Weighted clusters for the spin-1/2 Heisenberg model on the stacked square-kagome lattice, J = (1, 1, 1, 1)

Spins 1/2 sit on the infinite stacked square-kagome lattice (identical layers directly above each other). Its 3D cell has six sites (A1, A2, B1 to B4), and B2(0,1,0) is B2 shifted by (0,1,0) cells. Each cell's 18 bonds form four symmetry classes:
class 1, J₁ = 1: A1–B1, A1–B2(0,1,0), A1–B3, A1–B4(0,1,0), A2–B1(−1,0,0), A2–B2(−1,0,0), A2–B3, A2–B4 (in a layer, making sheets)
class 2, J₂ = 1: B1–B2, B1–B3, B2–B4, B3–B4 (in a layer, making squares)
class 3, J₃ = 1: A1–A1(0,0,1), A2–A2(0,0,1) (between layers, making chains)
class 4, J₄ = 1: B1–B1(0,0,1), B2–B2(0,0,1), B3–B3(0,0,1), B4–B4(0,0,1) (between layers, making chains)
H = Σ J Sᵢ·Sⱼ counts each bond once, with ħ = 1. Bound the ground-state energy per site, e.

Bounds are rounded outwards (lower ones down, upper ones up). Unless stated otherwise, gaps and percentages come from the printed numbers.

Let c₁, c₂, c₃, c₄ be the means of ⟨S·S⟩ over each class. Then e = (4/3)c₁ + (2/3)c₂ + (1/3)c₃ + (2/3)c₄. Adding angular momenta shows 4c₁ + 2c₃ ≥ −2 on a six-arm star (A1, B1, B3, A1(0,0,1), A1(0,0,−1), B2(0,1,0), B4(0,1,0)) and 2c₁ + 2c₂ + 2c₄ ≥ −2 on a six-arm star (B1, A1, B2, B3, A2(1,0,0), B1(0,0,1), B1(0,0,−1)). Multiplying by 1/6 and 1/3 and summing gives e ≥ −1.0000.

Any state bounds e from above. These repeat a unit along the given cell vectors, perhaps with commuting or disjoint gates on top, so that interval arithmetic can evaluate them on the infinite lattice.
optimized unit | repeated by | e ≤
twelve unentangled spins | (1,0,0) (0,1,0) (0,0,2) | −0.5 + 10⁻⁶
twelve spins with 36 commuting gates exp(−iθSᶻSᶻ), one a bond, in local axes | (1,0,0) (0,1,0) (0,0,2) | −0.6358
one 12-site cluster | (1,0,0) (0,1,0) (0,0,2) | −0.6034
one 12-site cluster joined by three 4-site gates | (1,0,0) (0,1,0) (0,0,2) | −0.6530

For Anderson's cluster bound, spread one cell's total couplings, 8 for c₁, 4 for c₂, 2 for c₃ and 4 for c₄, over the matching terms in a cluster, to make an operator W. Averaged over its symmetry copies, ⟨W⟩ = 6e in the ground state, so e ≥ λ/6 for its lowest eigenvalue λ. The weights can be tuned, and other terms added with weights that cancel over equivalent places, since neither changes that average. These are six of 46 clusters tried with tuned weights, each the best trade-off of bound and simplicity in its size range, except IV, picked as a weaker contrast:
I, A1 with four of its six neighbours and two further sites: A1, B1, B3, A1(0,0,1), A1(0,0,−1), B1(0,0,1), B1(0,0,−1)
II, a class-1 bond with seven of its nine neighbours: A1, B1, B3, B2, A2(1,0,0), A1(0,0,1), A1(0,0,−1), B1(0,0,1), B1(0,0,−1)
III, a class-1 bond with its nine neighbours: A1, B1, B3, B2, A2(1,0,0), B2(0,1,0), A1(0,0,1), A1(0,0,−1), B1(0,0,1), B1(0,0,−1), B4(0,1,0)
IV, a class-3 bond with its ten neighbours: A1, A1(0,0,1), A1(0,0,−1), A1(0,0,2), B1, B3, B1(0,0,1), B2(0,1,0), B3(0,0,1), B4(0,1,0), B2(0,1,1), B4(0,1,1)
V, a class-1 bond with its nine neighbours and two further sites: A1, B1, B3, B2, A2(1,0,0), B2(0,1,0), A1(0,0,1), A1(0,0,−1), B1(0,0,1), B1(0,0,−1), B4(0,1,0), B3(0,0,1), B3(0,0,−1)
VI, a triangle with its twelve neighbours and one further site: A1, B1, B3, B2, B4, A1(0,−1,0), A2, A2(1,0,0), B2(0,1,0), B4(0,1,0), A1(0,0,1), A1(0,0,−1), B1(0,0,1), B1(0,0,−1), B3(0,0,1), B3(0,0,−1)

The table has certified lower bounds on e, with the number of free weights in brackets. The gap is from a row's best bound to the best trial state's energy, relative to that energy's magnitude, 0.6530.
cluster | sites | bonds by class | equal weights | tuned weights | added pair terms | added four-site terms | gap | seconds
I | 7 | 4+1+2+2 | −1.0925 | −0.8431 (2) | −0.8402 (4) | −0.8394 (7) | 29% | 0.1
II | 9 | 6+2+2+2 | −0.9513 | −0.7913 (5) | −0.7851 (10) | −0.7816 (41) | 20% | 0.6
III | 11 | 8+3+2+2 | −0.9799 | −0.7717 (8) | −0.7653 (17) | −0.7615 (87) | 17% | 9
IV | 12 | 8+4+3+4 | −0.9144 | −0.9107 (1) | −0.9004 (2) | −0.8997 (12) | 38% | 2
V | 13 | 10+5+2+4 | −0.8733 | −0.7702 (11) | −0.7614 (27) | not run | 17% | 4
VI | 16 | 14+7+2+4 | −0.8699 | −0.7650 (9) | −0.7579 (20) | not run | 16% | 29
On VI, tuned weights close 48% of the gap from −0.8699 and added pair terms 3.3%. The 11 sites of III beat the 12 of IV by 0.1382.

Number the sites of V from 1 to 13. Each row's terms share its weight evenly.
for | terms | equal weight | mean in a ground state of that W | tuned weight
c₁ | 1–2 | 0.8 | −0.161 | 2.279
c₁ | 1–3 | 0.8 | −0.161 | 1.581
c₁ | 1–6 | 0.8 | 0.000 | 0.777
c₁ | 1–11 | 0.8 | 0.000 | 0.777
c₁ | 2–5 | 0.8 | 0.000 | 1.486
c₁ | 4–5 | 0.8 | −0.750 | 0.677
c₁ | 7–9, 8–10 | 1.6 | −0.204 | 0.211
c₁ | 7–12, 8–13 | 1.6 | −0.204 | 0.212
c₂ | 2–3 | 0.8 | −0.161 | 1.955
c₂ | 2–4 | 0.8 | 0.000 | 1.486
c₂ | 6–11 | 0.8 | −0.750 | 0.349
c₂ | 9–12, 10–13 | 1.6 | −0.204 | 0.21
c₃ | 1–7, 1–8 | 2 | −0.446 | 2
c₄ | 2–9, 2–10 | 2 | −0.446 | 3.737
c₄ | 3–12, 3–13 | 2 | −0.446 | 0.263
Equal weights let c₁ be −0.750 on 4–5 but 0.000 on the equivalent 2–5. Tuning gives these two terms the weights 0.68 and 1.5, and both means become −0.179 in a mixture of the tuned W's lowest states. For total Sᶻ = 1/2, 3/2, 5/2, 7/2, 9/2, W's lowest levels are −4.6211, −4.5985, −4.5048, −4.3517, −4.1482, and no other sector goes below the least of them. With these rounded weights, interval Cholesky factorization proves W ≥ −4.6212, so e ≥ −0.7702.

That optimum still tells apart operators that the lattice makes equivalent. Added terms equalize the sets (a), (b) and (c) in turn, each the best of up to four tried, using nine of the 16 further free weights.
set | added terms | mean just before its turn | weight
(a) | S·S on 2–6 | 0.086 | 0.02
(a) | S·S on 3–11 | 0.027 | −0.02
(b) | S·S on 1–9, 1–10 | 0.131 | 0.07
(b) | S·S on 1–12, 1–13 | 0.111 | −1.14
(b) | S·S on 2–7, 2–8 | 0.129 | −0.45
(b) | S·S on 3–7, 3–8 | 0.110 | −0.35
(b) | S·S on 5–9, 5–10 | 0.139 | 0.91
(b) | S·S on 6–7, 6–8 | 0.137 | 0.5
(b) | S·S on 7–11, 8–11 | 0.140 | 0.46
(c) | S·S on 2–12, 2–13 | 0.114 | −1.09
(c) | S·S on 3–9, 3–10 | 0.129 | 0.18
(c) | S·S on 4–9, 4–10 | 0.154 | 0.91
The 15 earlier weights are now 2.76, 1.26, 0.93, 0.87, 1.77, 0.4, −0.01, 0.02, 1.98, 1.77, 0.19, 0.06, 2, 3.95, 0.05. With this rounding, W ≥ −4.5716, so e ≥ −0.7620, a gain of 0.0082. With unrounded weights, the three steps bring 4%, 38% and 58% of the gain. The table's −0.7614 comes from a separate certificate, with all 27 free weights tuned to seven decimals.

The best lower bound is the table's entry for VI with added pair terms, whose certificate isn't printed. So −0.7579 ≤ e ≤ −0.6530, which is 0.1530 to 0.2579 below the unentangled state's −0.5. Diagonalizing 18 sites with periods (1,0,0) (0,1,0) (0,0,3) gives an uncertified −0.6073, which the upper bound rules out for the infinite lattice.
uncertified mean | optimum of cluster VI | best trial state | difference × coefficient in e
c₁ | −0.1816 | −0.1363 | 0.0604
c₂ | −0.1730 | −0.1913 | −0.0122
c₃ | −0.3983 | −0.3556 | 0.0142
c₄ | −0.4014 | −0.3379 | 0.0423
The last column adds up to 0.1047, which differs from cluster VI's gap of 0.1049 owing to rounding.

Retuning cluster V, without added terms, at other values of J₄ gives these bounds, beside its uncertified means:
J₄ | e ≥ | c₁ | c₂ | c₃ | c₄
0.25 | −0.6000 | −0.13 | −0.37 | −0.41 | −0.21
0.5 | −0.6455 | −0.16 | −0.29 | −0.40 | −0.32
0.75 | −0.7047 | −0.17 | −0.23 | −0.40 | −0.38
1.25 | −0.8395 | −0.19 | −0.16 | −0.40 | −0.42
1.5 | −0.9112 | −0.18 | −0.14 | −0.41 | −0.44
2 | −1.0590 | −0.18 | −0.12 | −0.42 | −0.45
Used as a trial state at another J₄, the original ground state has energy e + ((2/3)c₄)(J₄ − 1), which can't be below that row's bound. Since e ≤ −0.6530, J₄ = 2 gives c₄ ≥ (−1.0590 + 0.6530)/(2/3) ≥ −0.609 and J₄ = 0.25 gives c₄ ≤ (−0.6000 + 0.6530)/(−0.5) ≤ −0.106.